# Bounds from the two-particle reduced Hamiltonian: 8 electrons in 6 orbitals of oxaziridine with its N–O bond stretched to 2.00 Å

Oxaziridine (CH₃NO, SMILES C1NO1), with its N–O bond stretched from 1.42 to 2.00 Å. Bond lengths in Å: C–N 1.45. We keep 8 electrons in 6 localized RHF/cc-pVDZ orbitals, and freeze the other 16. Filled in the mean field: 1 = σ(C–N), 2 = sp(N), 3 = p(O), 4 = p(N) − p(O). Empty: 5 = σ*(N–O), 6 = σ*(C–N). Only the repulsion integrals that round to at least 30 millihartree in size are kept, and the mean field of the others is included in h.

H = Σ h_pq E_pq + ½ Σ (pq|rs) (E_pq E_rs − δ_qr E_ps), where E_pq = a†_p↑ a_q↑ + a†_p↓ a_q↓. It is defined by these rounded integrals, in units of 10 millihartree, with h_pq = h_qp and (pq|rs) = (qp|rs) = (rs|pq). Any others are zero.
h11 = −395, h22 = −362, h33 = −341, h44 = −356, h55 = −353, h66 = −287, h12 = −19, h14 = −17, h15 = −13, h16 = 29, h23 = −2, h24 = −5, h25 = −11, h26 = 7, h45 = −10, h46 = 9
(11|11) = 76, (11|22) = 53, (11|33) = 29, (11|44) = 38, (11|55) = 51, (11|66) = 63, (22|22) = 78, (22|33) = 24, (22|44) = 35, (22|55) = 54, (22|66) = 46, (33|33) = 77, (33|44) = 55, (33|55) = 42, (33|66) = 33, (44|44) = 54, (44|55) = 47, (44|66) = 39, (55|55) = 58, (55|66) = 46, (66|66) = 62
(12|12) = 3, (15|15) = 3, (16|16) = 15, (25|25) = 6, (26|26) = 3, (34|34) = 3, (45|45) = 17, (46|46) = 3, (56|56) = 3
(11|14) = 3, (11|16) = −8, (11|26) = −4, (11|45) = 12, (11|46) = 4, (11|56) = −4, (22|12) = 3, (22|16) = −14, (22|45) = 16, (22|56) = −3, (33|15) = 3, (33|16) = 3, (33|25) = 3, (33|45) = −18, (33|46) = −6, (33|56) = 5, (44|15) = 3, (44|25) = 3, (44|45) = −9, (44|46) = −4, (55|16) = −10, (55|45) = 6, (66|14) = 3, (66|26) = −3, (66|45) = 6, (66|46) = 4, (66|56) = −4
(16|45) = −7, (24|25) = 3, (45|46) = 4, (45|56) = −4

Proved bounds are rounded outwards, and the gaps between them come from the printed numbers. Means, estimates and other approximate numbers below are rounded one at a time, so a list of them can miss its exact total in the last digit, and one that shows as zero may just be small. The bounds and gains that are used to compare choices come from unrounded coefficients, so a proof with rounded ones can differ from them. Choices that are combined are tuned again together, so their gains do not simply add.

The aim is to bound the lowest energy E of 8 electrons from below, with a proof that diagonalizes only a two-particle matrix.

## A trial state

H is small enough to diagonalize numerically, so we use the ground state and its energy to choose a short trial state, allowing up to nine configurations and 36 determinants in all. For an upper bound, mix these configurations, where |222↑↓0⟩ means a†_1↑ a†_1↓ a†_2↑ a†_2↓ a†_3↑ a†_3↓ a†_4↑ a†_5↓ acting on the vacuum, and so on:
φ1 = |222200⟩
φ2 = |222020⟩
φ3 = |022202⟩
φ4 = |222↑↓0⟩ − |222↓↑0⟩
φ5 = |↑22↑↓↓⟩ − |↑22↓↑↓⟩ − |↓22↑↓↑⟩ + |↓22↓↑↑⟩
φ6 = |2220↑↓⟩ − |2220↓↑⟩
φ7 = |↑22↓20⟩ − |↓22↑20⟩
φ8 = |↑2220↓⟩ − |↓2220↑⟩
φ9 = |202220⟩
The determinant |222200⟩ has the energy −2·395 − 2·362 − 2·341 − 2·356 + 76 + 78 + 77 + 54 + 4·53 + 4·29 + 4·38 + 4·24 + 4·35 + 4·55 − 2·3 − 2·3 = −1699. By the Slater–Condon rules, the lower triangle of ⟨φi|H + 1699|φj⟩ is
φ1: 0
φ2: 17, 74
φ3: 15, 0, 188
φ4: −4, 26, 0, 90
φ5: −28, −28, −28, −44, 574
φ6: 8, −8, 0, 2, 22, 224
φ7: 0, −28, 0, 8, 16, 0, 138
φ8: −2, 0, 14, −28, −32, 0, 8, 206
φ9: 6, 0, 0, −6, 0, 0, 0, 0, 76
Take ψ = 50 φ1 − 13 φ2 − 4 φ3 + 7 φ4 + 2 φ5 − 2 φ6 − 3 φ7 + 2 φ8 − 3 φ9. Then ⟨ψ|H + 1699|ψ⟩ = −22962 and ⟨ψ|ψ⟩ = 2842, so E ≤ −1699 − 22962/2842 ≤ −1707.07.

## Putting every pair in the lowest pair state

Each of N particles belongs to N − 1 pairs, so H is the sum over all pairs of M/(N − 1), where M = h(1) + h(2) + (N − 1) v(1, 2) is Coleman's reduced Hamiltonian for two particles, and v is the repulsion. If M's lowest eigenvalue is m, then M − m is a sum of projectors on pair states, each of which contributes the square of an operator that removes a pair. There are N(N − 1)/2 pairs, so E ≥ N m/2.

Write s12 for the singlet pair state of orbitals 1 and 2, t12 for their triplets, and so on. The diagonal of M is 2 h_pp + (N − 1)(pp|pp) for s_pp, and h_pp + h_qq + (N − 1)((pp|qq) ± (pq|pq)) for s_pq and t_pq. All eigenvalues below include the off-diagonal elements too, and were bounded in exact arithmetic.

With N = 8 electrons, the diagonal is
s11 −258, s12 −365, s13 −533, s14 −485, s15 −370, s16 −136, s22 −178, s23 −535, s24 −473, s25 −295, s26 −306, s33 −143, s34 −291, s35 −400, s36 −397, s44 −334, s45 −261, s46 −349, s55 −300, s56 −297, s66 −140
t12 −407, t13 −533, t14 −485, t15 −412, t16 −346, t23 −535, t24 −473, t25 −379, t26 −348, t34 −333, t35 −400, t36 −397, t45 −499, t46 −391, t56 −339
Its lowest singlet and triplet eigenvalues are at least −565.07 and −570.12, so E ≥ −4·570.12 = −2280.48.

The same can be done with the 4 holes. The completely filled state has the energy −1275. Holes repel each other as electrons do, and their one-particle matrix is minus the Fock matrix of that state, h′_pq = −h_pq − Σ_r (2 (pq|rr) − (pr|rq)):
h′11 = −128, h′22 = −128, h′33 = −99, h′44 = −103, h′55 = −156, h′66 = −205, h′12 = 16, h′14 = 8, h′15 = 1, h′16 = 21, h′23 = 2, h′24 = 5, h′25 = −1, h′26 = 4, h′45 = −16, h′46 = −9, h′56 = 12

With N = 4 holes, the diagonal is
s11 −28, s12 −88, s13 −140, s14 −117, s15 −122, s16 −99, s22 −22, s23 −155, s24 −126, s25 −104, s26 −186, s33 33, s34 −28, s35 −129, s36 −205, s44 −44, s45 −67, s46 −182, s55 −138, s56 −214, s66 −224
t12 −106, t13 −140, t14 −117, t15 −140, t16 −189, t23 −155, t24 −126, t25 −140, t26 −204, t34 −46, t35 −129, t36 −205, t45 −169, t46 −200, t56 −232
Its lowest singlet and triplet eigenvalues are at least −244.41 and −237.07, so E ≥ −1275 − 2·244.41 = −1763.82.

Holes do better, so go on with holes. The bound is still about 56.8 below the upper bound.

## Limits on how the pairs can be distributed

From now on let s12 and t12 also stand for the mean numbers of hole pairs in those states, and n1 for the mean number of holes in orbital 1. Counting pairs gives 3 n1 = 2 s11 + Σ_q (s1q + t1q), over q ≠ 1. The bound lets all 6 pairs sit in one state, which fermions can't do. None of these quantities can be negative:
- 3 − Σ s, summed over all singlet states, which is half the excess of the total spin squared over its least value.
- 1 − n_p + s_pp, 2 − n_p − n_q + 2 s_pq and 6 − 3 n_p − 3 n_q + 2 t_pq, from squaring the operators that add a pair of holes (the D condition).
- n_p − 2 s_pp, n_p + s_pq − t_pq and 3 n_p − 3 s_pq − t_pq, from squaring the operators that flip a spin in p, or move a particle from p to q without or with a spin matrix (the G condition).
Subtracting any positive multiples of them from H only lowers it, and changes only the diagonal of M and a constant. Subtracting x s_pq or x t_pq lowers that element by 3x, and subtracting x n_p lowers each element by x for each of its particles in p.

Optimizing all 103 quantities together shows that they could raise the bound to about −1738.44 (computed, not proved), and we look for a short proof that comes close to that. We add a few quantities at a time, and stop when the rest would close little of the gap to the upper bound.

## Round 1

The bound so far would be reached by about these numbers of pairs, after sharing out any under 0.1 among the rest:
s11 = 0.26, s16 = 0.25, s26 = 0.25, s56 = 0.16, s66 = 5.08
They imply n ≈ (0.26, 0.08, 0.00, 0.00, 0.05, 3.61), against (0.03, 0.01, 0.00, 0.17, 1.82, 1.98) in ψ. That puts more than two holes in orbital 6. By itself a quantity can help only if it is negative for these numbers, and it can be used most heavily if it is nearly zero in ψ. Each table has a selection of the quantities not yet subtracted. Of those that are clearly negative, it has up to seven that are most negative compared with their effect on M, and any with Σ s. Of those that are clearly positive, it has the one that is smallest in ψ. The last column is what each quantity would add alone, with the best multiples (computed, not proved).

| quantity | for these numbers | in ψ | gain |
| --- | --- | --- | --- |
| 3 − Σ s | −3.00 | 0.00 | 7.3 |
| n2 − 2 s22 | 0.08 | 0.00 | 0.0 |
| n6 − 2 s66 | −6.55 | 0.01 | 11.1 |
| 6 − 3 n1 − 3 n6 + 2 t16 | −5.59 | 0.01 | 14.6 |
| 6 − 3 n2 − 3 n6 + 2 t26 | −5.07 | 0.07 | 13.8 |
| 6 − 3 n3 − 3 n6 + 2 t36 | −4.82 | 0.07 | 13.7 |
| 6 − 3 n4 − 3 n6 + 2 t46 | −4.82 | 0.05 | 13.6 |
| 6 − 3 n5 − 3 n6 + 2 t56 | −4.98 | 0.01 | 6.5 |

Optimizing these together, and leaving out those that add little, leads us to subtract
3(6 − 3 n1 − 3 n6 + 2 t16)

This leaves the constant 18 to pay, and the diagonal of M becomes
s11 −10, s12 −79, s13 −131, s14 −108, s15 −113, s16 −81, s22 −22, s23 −155, s24 −126, s25 −104, s26 −177, s33 33, s34 −28, s35 −129, s36 −196, s44 −44, s45 −67, s46 −173, s55 −138, s56 −205, s66 −206
t12 −97, t13 −131, t14 −108, t15 −131, t16 −189, t23 −155, t24 −126, t25 −140, t26 −195, t34 −46, t35 −129, t36 −196, t45 −169, t46 −191, t56 −223
Its lowest singlet and triplet eigenvalues are at least −227.98 and −228.12, so E ≥ −1275 − 2·228.12 − 18 = −1749.24.

## Round 2

The bound so far would be reached by about these numbers of pairs, after sharing out any under 0.1 among the rest:
t14 = 0.25, t46 = 0.21, t56 = 5.54
They imply n ≈ (0.08, 0.00, 0.00, 0.15, 1.85, 1.92).

| quantity | for these numbers | in ψ | gain |
| --- | --- | --- | --- |
| 3 − Σ s | 3.00 | 0.00 | 0.0 |
| 1 − n5 + s55 | −0.85 | 0.07 | 3.9 |
| 1 − n6 + s66 | −0.92 | 0.01 | 7.3 |
| n1 + s14 − t14 | −0.17 | 0.03 | 1.0 |
| n4 + s14 − t14 | −0.10 | 0.17 | 0.3 |
| 2 − n5 − n6 + 2 s56 | −1.76 | 0.01 | 2.0 |
| n5 + s56 − t56 | −3.69 | 0.02 | 3.8 |
| n6 + s56 − t56 | −3.62 | 0.18 | 3.4 |

Optimizing these together with the ones subtracted earlier, and leaving out those that add little, leads us to subtract, in all,
10.5(1 − n6 + s66) + 9.5(6 − 3 n1 − 3 n6 + 2 t16)

This leaves the constant 67.5 to pay, and the diagonal of M becomes
s11 29, s12 −59.5, s13 −111.5, s14 −88.5, s15 −93.5, s16 −31.5, s22 −22, s23 −155, s24 −126, s25 −104, s26 −147, s33 33, s34 −28, s35 −129, s36 −166, s44 −44, s45 −67, s46 −143, s55 −138, s56 −175, s66 −177.5
t12 −77.5, t13 −111.5, t14 −88.5, t15 −111.5, t16 −178.5, t23 −155, t24 −126, t25 −140, t26 −165, t34 −46, t35 −129, t36 −166, t45 −169, t46 −161, t56 −193
Its lowest singlet and triplet eigenvalues are at least −199.7 and −199.71, so E ≥ −1275 − 2·199.71 − 67.5 = −1741.92.

## Where the slack is

As we saw, all the quantities together give about −1738.44. They only change the diagonal of M. The full D, Q and G conditions, whose squares also mix different orbitals, would give about −1708.58 with the same limit on the spin (both computed, not proved).

The lower bound is at most 34.85 below the upper bound. Evaluating each nonnegative part in ψ shows where that slack lies.

| part | slack |
| --- | --- |
| 10.5(1 − n6 + s66) | 0.06 |
| 9.5(6 − 3 n1 − 3 n6 + 2 t16) | 0.08 |
| the pairs above the lowest eigenvalue of M | 34.70 |
| rounding of the total and of the rows above | 0.01 |

## Result

So −1741.92 ≤ E ≤ −1707.07 is proved for this Hamiltonian. The window is 34.85 wide (about 349 millihartree). Diagonalizing in floating point gives E ≈ −1708.12, which isn't part of the proof.